The saturation field of the spin-1 Heisenberg sawtooth chain with single-ion anisotropy

Each cell n ∈ ℤ has spins aₙ and bₙ of length 1 (ħ = 1), and

H = H₀ − h Sᶻ_total, with H₀ = Σₙ [aₙ·bₙ + bₙ·aₙ₊₁ + 0.5 aₙ·aₙ₊₁ + 0.25 [(aᶻₙ)² + (bᶻₙ)²]].

Bracket h_sat, the least h at which the polarized state is a ground state.

Upper bounds are rounded up, after adding a tiny safety margin.

The polarized state has ⟨H₀⟩ = 2 × 1 + 0.5 × 1 + 2 × 0.25 × 1 = 3 per cell. A magnon (one spin lowered by a step) of momentum k costs an eigenvalue of h + T, where the Hermitian matrix T has

T_aa = −3.25 + cos k, T_bb = −2.25, T_ab = 1 + e^(−ik).

With u = cos k, det(h + T) = (h − 4.25)(h + u − 1.25). The largest root in h is the same at every k (a flat band). Below it a magnon lowers the energy, so h_sat ≥ h₁ = 4.25.

For each spin let ν = s − Sᶻ and β = S⁺/√(2s). Then, summing the quadratic form over sites, H = const + β†(h + T)β + V, with

V = Σₙ [ν(aₙ)ν(bₙ) + ν(bₙ)ν(aₙ₊₁) + 0.5 ν(aₙ)ν(aₙ₊₁) + (h − 2.75) ν(aₙ)(ν(aₙ) − 1)/2 + (h − 1.75) ν(bₙ)(ν(bₙ) − 1)/2].

At h = 4.25, with |A|² = A†A, β†(h + T)β = Σₙ [(1/4) |a⁺ₙ + 2b⁺ₙ + a⁺ₙ₊₁|²]. Every part is nonnegative at h₁, so h_sat = h₁ exactly.

For comparison, H is the sum of the translates of

K = a₁·b₁ + b₁·a₂ + (1/2) a₁·a₂ + (1/8) [(aᶻ₁)² + (aᶻ₂)²] + (1/4) (bᶻ₁)² − h[(1/2) (aᶻ₁ + aᶻ₂) + bᶻ₁],

whose polarized state lies below all its states with 1, 2, 3 and 4 magnons beyond h ≈ 4.25000, 3.637, 3.017 and 2.347 respectively (no larger number needs more than the highest of these), so h_sat ≤ 4.25001.

With coupling g on (aᶻₙ)² + (bᶻₙ)², the cluster b₁…b₃ confirms each h₁ as h_sat to 0.00001:

g | h₁ | reached at
−0.25 | 3.75 | every k
0.125 | 4.125 | every k
0.375 | 4.375 | every k
0.5 | 4.5 | every k
0.75 | 4.75 | every k
1 | 5 | every k